Squares of differential operators for a position-dependent mass

(a) On the line, with p = −i d/dx, let H = 3px²p + p² + 3x⁴ + (1/2)x². Enclose E₀, the infimum of ⟨H⟩.
(b) As in (a), with H = 3px²p + p² + 3x⁴ + 3x².

Bounds are rounded outwards (lower ones down, upper ones up). Gaps and percentages come from the rounded numbers as printed.

(a) H is real, so take ψ real. Products are reduced by parts: ∫fψψ′ = −½∫f′ψ².

The squares
  3‖x²ψ − (2/9)ψ‖² = ⟨3x⁴ − (4/3)x² + 4/27⟩
  3‖xψ′‖² = ⟨3px²p⟩
  ‖ψ′ + (4/3)xψ‖² = ⟨p² + (16/9)x² − 4/3⟩
  (1/18)‖xψ‖² = ⟨(1/18)x²⟩
add up to ⟨H − 32/27⟩, so E₀ ≥ 32/27 > 1.18.

Mixing xψ′ into the squares does better:
  3‖x²ψ + xψ′ + (4/15)ψ‖² = ⟨3px²p + 3x⁴ − (37/5)x² − 44/75⟩
  ‖ψ′ + (14/5)xψ‖² = ⟨p² + (196/25)x² − 14/5⟩
  (3/50)‖xψ‖² = ⟨(3/50)x²⟩
These add up to ⟨H − 254/75⟩, so E₀ ≥ 254/75 > 3.38.

The state e^(−x²) has ⟨px²p⟩ = 3/4, ⟨p²⟩ = 1, ⟨x⁴⟩ = 3/16 and ⟨x²⟩ = 1/4, so E₀ ≤ 9/4 + 1 + 9/16 + 1/8 = 63/16 < 3.94.

So 3.38 ≤ E₀ ≤ 3.94, a gap of 25% of the height above the least value of H's Weyl symbol (2.26). Numerically (uncertified) E₀ ≈ 3.758. On the same scale the lower bounds 1.18 and 3.38 miss it by 114% and 17%, and the upper by 8.1%.

(b) The squares
  3‖x²ψ − (1/6)ψ‖² = ⟨3x⁴ − x² + 1/12⟩
  3‖xψ′‖² = ⟨3px²p⟩
  ‖ψ′ + 2xψ‖² = ⟨p² + 4x² − 2⟩
add up to ⟨H − 23/12⟩, so E₀ ≥ 23/12 > 1.91.

Mixing xψ′ into the squares does better:
  3‖x²ψ + xψ′ + (1/2)ψ‖² = ⟨3px²p + 3x⁴ − 6x² − 3/4⟩
  ‖ψ′ + 3xψ‖² = ⟨p² + 9x² − 3⟩
These add up to ⟨H − 15/4⟩, so E₀ ≥ 15/4 = 3.75.

The state e^(−3x²/2) has ⟨px²p⟩ = 3/4, ⟨p²⟩ = 3/2, ⟨x⁴⟩ = 1/12 and ⟨x²⟩ = 1/6, so E₀ ≤ 9/4 + 3/2 + 1/4 + 1/2 = 9/2 = 4.5.

So 3.75 ≤ E₀ ≤ 4.50, a gap of 27% of the height above the least value of H's Weyl symbol (2.77). Numerically (uncertified) E₀ ≈ 4.270. On the same scale the lower bounds 1.91 and 3.75 miss it by 85% and 19%, and the upper by 8.3%.